Bound states of a waveguide link with two leads

· · · · · · A ·
· · · · · · B ·
· · · · · · C ·
← D · E · F G H
· I J K L M · N
← O · · P Q · ·
· · · · R · · ·

The lettered columns are 3, 3, 4, 5, 3, 3 and 5 wide, and the rows, from the top, 4, 5, 5, 3, 4, 4 and 4 high. Each arrow continues its row or column to infinity. With hard walls, bound the eigenvalues λₙ of −∇² below the continuum.

Bounds are rounded outwards (lower ones down, upper ones up). Gaps and binding energies come from the printed numbers.

The leads are 3 and 4 wide, so the continuum's edge is π²/16 = 0.6168503. Cutting off the leads and separating these pieces, with Neumann conditions on all sides that aren't entirely wall, can only lower any level that lies below the edge:

piece | size | hard on | levels/π²
ABC | 3×14 | left, right, top | too high: (1/3)² + (1/28)² = 793/7056
DIO | 3×11 | bottom, top | 0 + (1/11)² = 1/121; 0 + (2/11)² = 4/121; too high: 0 + (3/11)² = 9/121
EK | 4×7 | bottom, top | 0 + (1/7)² = 1/49; too high: 0 + (2/7)² = 4/49
FG | 6×3 | left | (1/12)² + 0 = 1/144; too high: (1/4)² + 0 = 1/16
HN | 5×7 | right, bottom, top | (1/10)² + (1/7)² = 149/4900; too high: (1/10)² + (2/7)² = 449/4900
J | 3×4 | bottom, top | too high: 0 + (1/4)² = 1/16
LPR | 5×12 | bottom, top | 0 + (1/12)² = 1/144; 0 + (1/6)² = 1/36; (1/5)² + (1/12)² = 169/3600; too high: 0 + (1/4)² = 1/16
MQ | 3×8 | right, bottom | (1/6)² + (1/16)² = 73/2304; too high: (1/6)² + (3/16)² = 145/2304

With nine values below 1/16, at most nine levels lie there. Hard walls around HN (5×7, with 74/1225) and LMPQ (8×8, with 1/32) prove at least two.

Cut each lead off. A hard wall at the cut raises the levels. A Robin wall with the coefficient κ = √(t − ε), where t is that lead's threshold, can only lower any level that lies below the energy ε. With ε at the edge, finite elements (Lehmann–Goerisch from below, Ritz from above) bracket the count:

lead kept, in widths | Robin levels ≥ | hard levels ≤ | count | time
0 | 0.2615, 0.4928, 0.5433, 0.5587, 0.6177 | 0.2616, 0.4937, 0.5442, 0.5589, 0.6636 | 4 | 0.8 s
1/2 | 0.2615, 0.4932, 0.5436, 0.5587, 0.6252 | 0.2616, 0.4934, 0.5439, 0.5589, 0.6510 | 4 | 0.7 s
3/2 | 0.2615, 0.4932, 0.5437, 0.5587, 0.6220 | 0.2616, 0.4934, 0.5439, 0.5589, 0.6399 | 4 | 0.8 s

Putting ε at each level gives the lower bounds below, and trial tails that decay at the rate κ give the upper ones. Binding is the edge minus the upper bound.

n | widest lead's κ | lower | upper | binding/edge | gap/binding
1 | 0.5959 | 0.261577 | 0.261579 | 57.6% | 0.00056%
2 | 0.3514 | 0.493266 | 0.493295 | 20.0% | 0.023%
3 | 0.2702 | 0.543779 | 0.543789 | 11.8% | 0.014%
4 | 0.2408 | 0.558807 | 0.558822 | 9.41% | 0.026%

So exactly four levels lie below the edge. The maps give the trial probabilities in percent (uncertified), with the sign of ψ, or ± where both signs matter.

n = 1, with under 1% in the leads:
 ·  ·  ·  ·  · <1  ·
 ·  ·  ·  ·  · <1  ·
 ·  ·  ·  ·  · <1  ·
<1  · <1  · <1 <1 <1
<1 <1  1 33 10  · <1
<1  ·  · 42 11  ·  ·
 ·  ·  ·  3  ·  ·  ·

n = 2, with under 1% in the leads:
  ·   ·   ·   ·   ·  <1   ·
  ·   ·   ·   ·   ·  <1   ·
  ·   ·   ·   ·   ·  <1   ·
 <1   ·  +7   ·  <1  <1  <1
 +2  +9 +49 +15  <1   ·  <1
 <1   ·   · −10  −2   ·   ·
  ·   ·   ·  −6   ·   ·   ·

n = 3, with under 1% in the leads:
  ·   ·   ·   ·   ·  <1   ·
  ·   ·   ·   ·   ·  <1   ·
  ·   ·   ·   ·   ·  <1   ·
 <1   ·  +2   ·  −1  <1  <1
 +1  +4  +9 −14 −14   ·  <1
 <1   ·   · +26  ±2   ·   ·
  ·   ·   · +27   ·   ·   ·

n = 4, with under 1% in the leads:
  ·   ·   ·   ·   ·  <1   ·
  ·   ·   ·   ·   ·  <1   ·
  ·   ·   ·   ·   ·  +1   ·
 <1   ·  <1   ·  <1  +3 +42
 <1  <1  <1  <1  <1   · +54
 <1   ·   ·  <1  <1   ·   ·
  ·   ·   ·  <1   ·   ·   ·